Two-sided bounds on the ionization energies of 1,4-dioxane

1,4-Dioxane, C₄H₈O₂, has the SMILES C1COCCO1, whose order numbers its heavy atoms. The conformer taken has these (x, y, z) in Å and their images under x → −x and (y, z) → (−y, −z): C1 (−1.17, −0.22, −0.73), O3 (0, −0.25, 1.39), H on C1 (−2.03, 0.20, −1.27), H on C1 (−1.22, −1.32, −0.78). Ĥ is the Coulomb Hamiltonian of 10 electrons (38 more are frozen) in 9 orbitals: 4bg² 5au² 7bu² 7ag² 8ag² of Hartree–Fock (RHF) in cc-pVDZ, and the span of their 4 most occupied MP2 natural virtuals. Its rounded integrals define a finite-basis problem, not the continuum one. Energies are in eV, with totals counted from E(RHF) = −305.844 Eh. The Fock levels are 4bg −13.93 (36% on H), 5au −13.85 (43% on H), 7bu −12.41, 7ag −12.32 (33% on H), 8ag −10.64, 6au 15.60, 9ag 19.03, 8bu 22.35 and 10ag 25.18. Percentages are uncertified weights of orbitals on atoms (all H together) and, below, of vectors in excitations i → a of the RHF determinant (only the largest are listed).

ψ is the lowest of 1380 ¹Ag states (in C₂h). Bound the vertical ionization energies I₁ ≤ I₂ ≤ …, counted within each symmetry, to ²Ag, ²Bu and ²Au states of C₄H₈O₂⁺ in the same orbitals, with trial spaces of up to n + 1 holes and n particles (1h, 2h1p, …) and sharp floors under higher levels. Bounds are rounded outwards. Widths are taken from the printed bounds; other table entries, intermediate steps and diagnostics use unrounded values.

As exceptions, the intervals for I + ε and comparisons between bounds come from the printed numbers. In the tables, the Ritz value θ₁ is an upper bound, and so is rounded up.

A converged Temple bound fixes ψ's energy at −0.5628. Counted from there, Ritz values θ_j are upper bounds on I_j. Let W be the Gram matrix of their residuals, with W₁₁ = σ₁². Let β_m be level m + 1, rounded down after an untimed diagonalization and proved by a Cholesky factorization, so that I_(m+1) ≥ β_m. If θ_m < β_m, the eigenvalues of the m×m matrix θ_j δ_jk − W_jk/√((β_m − θ_j)(β_m − θ_k)) are lower bounds on I₁ to I_m (Lehmann; Temple for m = 1).

²Ag has 2224 states, beginning with 97% 8ag hole, 98% 7ag hole, 50% 8ag² → 9ag and 90% 5au 8ag → 6au, and β₁ = 12.10, β₂ = 30.06 and β₃ = 30.40. The bare 8ag hole has θ = 10.642 + 0.563, and 40% of its variance is from 2h1p terms; its largest part is 11% 7bu 8ag → 8bu. At 3h2p, θ₁ = 10.335, θ₂ = 12.108, W₁₁ = 0.8339, W₂₂ = 0.6960 and |W₁₂| = 0.1562. Temple gives I₁ ≥ 10.335 − 0.8339/(12.10 − 10.335) ≈ 9.86. For m = 2 the diagonal is 10.335 − 0.8339/19.725 = 10.29 and 12.108 − 0.6960/17.952 = 12.07, and the coupling 0.1562/√(19.725×17.952) = 0.00830, so I₁ ≥ 10.29 and I₂ ≥ 12.06.
space | size | ms | θ₁ | σ₁ | I₁ ≥ (m = 1) | I₁ ≥ (m = 2) | I₁ ≥ (m = 3) | I₂ without β₁
1h | 2 | 14 | 11.21 | 5.98 | −28.68 | 9.29 | – | [10.83, 12.89]
2h1p | 28 | 12 | 10.68 | 4.36 | −2.73 | 9.69 | – | [11.19, 12.54]
3h2p | 204 | 9 | 10.336 | 0.913 | 9.862 | 10.292 | −10.415 | [12.069, 12.109]
4h3p | 734 | 58 | 10.3262 | 0.360 | 10.2529 | 10.3195 | 10.3196 | [12.090, 12.103]
5h4p | 1490 | 380 | 10.3249 | 0.0480 | 10.3235 | 10.3247 | 10.3247 | [12.0999, 12.1001]
At 1h, m = 2 is 21 times as tight as Temple. At 3h2p, m = 3 is 44 times looser than Temple.

²Bu has 2200 states, beginning with 97% 7bu hole, 86% 4bg 8ag → 6au, 62% 7bu 8ag → 9ag and 71% 4bg 8ag → 6au, and β₁ = 30.75, β₂ = 30.84 and β₃ = 31.85. The bare 7bu hole has θ = 12.405 + 0.563, and 53% of its variance is from 2h1p terms; its largest part is 12% 7bu 8ag → 10ag. At 2h1p, Temple gives I₁ ≥ 12.157 − 4.082²/(30.75 − 12.157) ≈ 11.26.
space | size | ms | θ₁ | σ₁ | I₁ ≥ (m = 1) | I₁ ≥ (m = 2) | I₁ ≥ (m = 3)
1h | 1 | 4 | 12.97 | 6.44 | 10.63 | – | –
2h1p | 26 | 8 | 12.16 | 4.08 | 11.26 | – | −6.64
3h2p | 200 | 8 | 11.858 | 1.05 | 11.798 | – | 11.795
4h3p | 725 | 47 | 11.8448 | 0.322 | 11.8392 | 11.8392 | 11.8395
5h4p | 1475 | 330 | 11.8438 | 0.0564 | 11.8435 | 11.8435 | 11.8435
At 2h1p, m = 3 is 21 times looser than Temple.

²Au has 2200 states, beginning with 99% 5au hole, 55% 8ag² → 6au, 54% 7ag 8ag → 6au and 93% 7ag 8ag → 6au, and β₁ = 26.67, β₂ = 28.88 and β₃ = 29.80. The bare 5au hole has θ = 13.845 + 0.563, and 2.4% of its variance is from 2h1p terms; its largest part is 17% 5au 7bu 8ag → 8bu 10ag. At 2h1p, Temple gives I₁ ≥ 14.368 − 5.519²/(26.67 − 14.368) ≈ 11.89.
space | size | ms | θ₁ | σ₁ | I₁ ≥ (m = 1) | I₁ ≥ (m = 2) | I₁ ≥ (m = 3)
1h | 1 | 4 | 14.41 | 5.59 | 11.85 | – | –
2h1p | 26 | 11 | 14.37 | 5.52 | 11.89 | 12.26 | −32.24
3h2p | 200 | 13 | 13.812 | 0.687 | 13.774 | 13.780 | 10.312
4h3p | 725 | 52 | 13.811 | 0.625 | 13.779 | 13.784 | 13.785
5h4p | 1475 | 340 | 13.8066 | 0.0377 | 13.8064 | 13.8064 | 13.8064
At 3h2p, m = 3 is 92 times looser than Temple.

The best bounds, including those from β, compare with Koopmans' theorem (ε is the Fock level, as rounded) as follows, for the distinct tabulated levels enclosed to within 2 eV:
state | largest part | I | width/I | Koopmans' −ε | I + ε
1 ²Ag | 97% 8ag hole | [10.3247, 10.3249] | 0.0019% | 10.64 | [−0.3153, −0.3151]
1 ²Bu | 97% 7bu hole | [11.8435, 11.8438] | 0.0025% | 12.41 | [−0.5665, −0.5662]
2 ²Ag | 98% 7ag hole | [12.10, 12.1001] | 0.00083% | 12.32 | [−0.2200, −0.2199]
1 ²Au | 99% 5au hole | [13.8064, 13.8066] | 0.0014% | 13.85 | [−0.0436, −0.0434]

So 1 ²Bu lies at least 0.2562 eV below 2 ²Ag, against Koopmans' order.